A Delsarte–Yudin test of 17 mutually unbiased bases in dimension 16 as a ground state of 1/r on ℂP¹⁵

N = 272 pure states of a system with 16 levels act as classical particles. Unit vectors x and y have the distance r = √(1 − |⟨x,y⟩|²). The energy E sums 1/r over all 36856 pairs, and E₀ is its minimum. The candidate is all 17 mutually unbiased bases that are known to exist here.

Bounds are rounded outwards (lower ones down, upper ones up).

A vector is orthogonal to the 15 others of its basis, and has squared overlap 1/16 with the 256 in other bases.

With t = |⟨x,y⟩|², a pair has f(t) = 1/(1 − t)^(1/2). The zonal polynomials of ℂP¹⁵ are P₁ = (16t − 1)/15, P₂ = (153t² − 34t + 1)/120, P₃ = (1140t³ − 513t² + 54t − 1)/680, … Decimals are calculated from unrounded values, and then rounded.
t | partners n | f | P₁ | P₂ | P₃
0 | 15 | 1 | −1/15 | 1/120 | −1/680
1/16 | 256 | 1.032795559 | 0 | −9/2048 | 133/139264
So E/N = ½ Σ n f = 139.6978316. The candidate's structure factors S_k = 1 + Σ n P_k are S₁ = 0, S₂ = 0, S₃ = 665/544, so it's a 2-design. Any configuration's S_k are sums of squares, and for h = Σ c_k P_k,
2E/N = 272c₀ − h(1) + Σ n (f − h) + Σ_(k≥1) c_k S_k.
A bound needs h ≤ f and c₁, c₂, … ≥ 0.

Equality needs h to touch f at each of the candidate's values of t, tangentially except at 0. That takes degree 2, which the design's strength covers. The divided differences of f at 0, 1/16, 1/16 are
order 0: 1, 1.032795559, 1.032795559
order 1: 0.5247289438, 0.5508242981
order 2: 0.4175256689
Newton's products expand as
t = 1/16 + (15/16) P₁
t(t − 1/16) = 15/4352 + (115/768) P₁ + (40/51) P₂
So h = 1.034234641 + 0.5544535045 P₁ + 0.3274711129 P₂. The slack f − h = t(t − 1/16)² f⁽³⁾(ξ)/6 is nonnegative, like every derivative of f.

Hence E₀/N ≥ (272c₀ − h(1))/2 ≈ (272 × 1.034234641 − 1.916159258)/2. Both slack sums vanish exactly on the candidate, so it is a ground state, and 139.697831 ≤ E₀/N ≤ 139.697832. Newton's products have no negative coefficient on P₁, P₂, …, so the proof works for every f with nonnegative derivatives: the candidate is universally optimal in Cohn and Kumar's sense.

Lower degrees give 139.686 (degree 1, contacts at 0.059).